Bose–Bose mixture on the square brush at filling 1/2 + 1/2

Each site of the infinite square brush (a square lattice of A sites, each with one B site hanging from it) holds any number of bosons a and b, with n = n_a + n_b. An A site (1/2 of all) has 4 square bonds and 1 pendant bond, and a B site has 1 pendant bond.
H = −Σ_square K_ij − ½ Σ_pendant K_ij + Σ u_i, with K_ij = a_i†a_j + ½b_i†b_j + h.c. and u = n_a(n_a − 1) + n_b(n_b − 1) + (3/2)n_a n_b.
Bound e, the lowest energy per site at mean density ⟨n_a⟩ = 1/2 and ⟨n_b⟩ = 1/2.

Bounds and percentage ranges are rounded outwards (lower ends down, upper ends up), and the tail's coefficients down. Gaps and other percentages come from the printed numbers.

Anderson's bound writes H as a sum of overlapping cluster Hamiltonians h, each at least its lowest level. A chemical potential handles the density: replacing u by v = u + 1.92n_a + 0.15n_b shifts e by 1.035. Each h conserves N = Σ n, so small N can be diagonalized (levels at or near the minimum are rounded down, to certified floors). For the tail of large N, h is bounded by a sum of one-site floors, since K_ij ≤ κ_i + κ_j with κ = n_a + ½n_b, and minimizing over the composition gives u ≥ (7/8)n² − n. Of the coefficients of n_a and n_b, the lower is used for n.
A square bond has h = −K₁₂ + (2/9)(v₁ + v₂). On |a, b⟩, |ab, 0⟩ (symmetrized) it is [0.46, −3/2; −3/2, 119/150]. For N = 0…6 the lowest levels, with their (N_a, N_b), are 0, −0.573 (1, 0), −0.937 (2, 0), −1.0865 (3, 0), −1.073 (3, 1), −0.852 (3, 2), −0.458 (4, 2). For whole n the floor is (7/36)n² − (179/225)n ≥ 0.6n − 556/225 on each end, so h ≥ 0.6N − 4.9423, which is at least −0.7423 from N = 7 on.
A pendant bond, from A to B, has h = −½K₁₂ + (1/9)v₁ + v₂. On |0, ab⟩, |b, a⟩, |a, b⟩, |ab, 0⟩ it is [3.57, −1/4, −1/2, 0; −1/4, 581/300, 0, −1/2; −1/2, 0, 109/300, −1/4; 0, −1/2, −1/4, 119/300]. For N = 0…5 the lowest levels, with their (N_a, N_b), are 0, −0.1755 (0, 1), −0.1746 (0, 2), 0.024 (0, 3), 0.428 (0, 4), 1.037 (0, 5). For whole n the floor is (7/72)n² − (179/450)n ≥ 0.6n − 307/120 on A and 0.875n² − 1.1n ≥ 0.6n − 0.825 on B, so h ≥ 0.6N − 203/60, which is at least 0.2166 from N = 6 on.
So e ≥ −1.035 − 1.0865 + 1/2 × (−0.1755) ≥ −2.210.

Trial states bound e from above. The best Gutzwiller product of one-site states that was found has probabilities P(0), P(1), … ≈ 0.140, 0.385, 0.326, 0.122, 0.024, 0.003, <0.001, … with |⟨a⟩| = 0.96 and |⟨b⟩| = 0.73 on A, and 0.530, 0.454, 0.016, <0.001, … with |⟨a⟩| = 0.21 and |⟨b⟩| = 0.56 on B. From its unrounded amplitudes, on-site energy 0.772 and hopping −2.575 give e ≤ −1.803. Products of clusters of 2 and 1 sites, holding 1/4 of the square bonds, give −1.807.

In the table, a cluster's bonds first have equal weights within a class, each with its share of its ends. Then each u, n_a, n_b and bond gets its own weight. The chemical potential is optimized for every entry. Sectors up to the listed N (lower for a row's smaller clusters) are certified one by one, on symmetric states, which hold the lowest level by Perron–Frobenius. An asterisk means that the tail's floor is reached, so a higher N could do better. Gaps from the reweighted bounds to −1.807 are relative to T = 2.58, the size of the hopping energy in the cluster product.
clusters | sites | N ≤ | states in the largest sector | e ≥ (equal) | e ≥ (reweighted) | gap | seconds
bonds | 2, 2 | 18 | 100 | −2.209 | −2.088* | 11% | 2
pairs of adjacent bonds of one class + pendant bonds | 3, 2 | 23 | 3570 | −2.132 | −1.992* | 7.2% | 20
4-rings + pendant bonds | 4, 2 | 22 | 17003 | −2.095 | −1.968* | 6.2% | 57

For the 4-rings + pendant bonds, leaving the weights of n or of u unoptimized gives −2.076 or −1.986. With all weights free, also making equivalent sites agree on every P(n) up to n = 4 gives −1.955. Thus −1.955 ≤ e ≤ −1.807, and the Gutzwiller bound is too high by 0.15% to 5.9% of T.

With the hopping scaled by s, using reweighted bonds:
s | e ≥ | Gutzwiller e ≤
1/4 | −0.320 | −0.194
1/2 | −0.820 (limited by the tail) | −0.645
3/4 | −1.425 (limited by the tail) | −1.187
5/4 | −2.754 (limited by the tail) | −2.468
3/2 | −3.469 (limited by the tail) | −3.166
2 | −4.959 (limited by the tail) | −4.615
As e is concave in s, the true hopping energy at s = 1 is at least (−4.959 + 1.807)/1 = −3.152 and at most (−1.807 + 0.32)/0.75 < −1.982.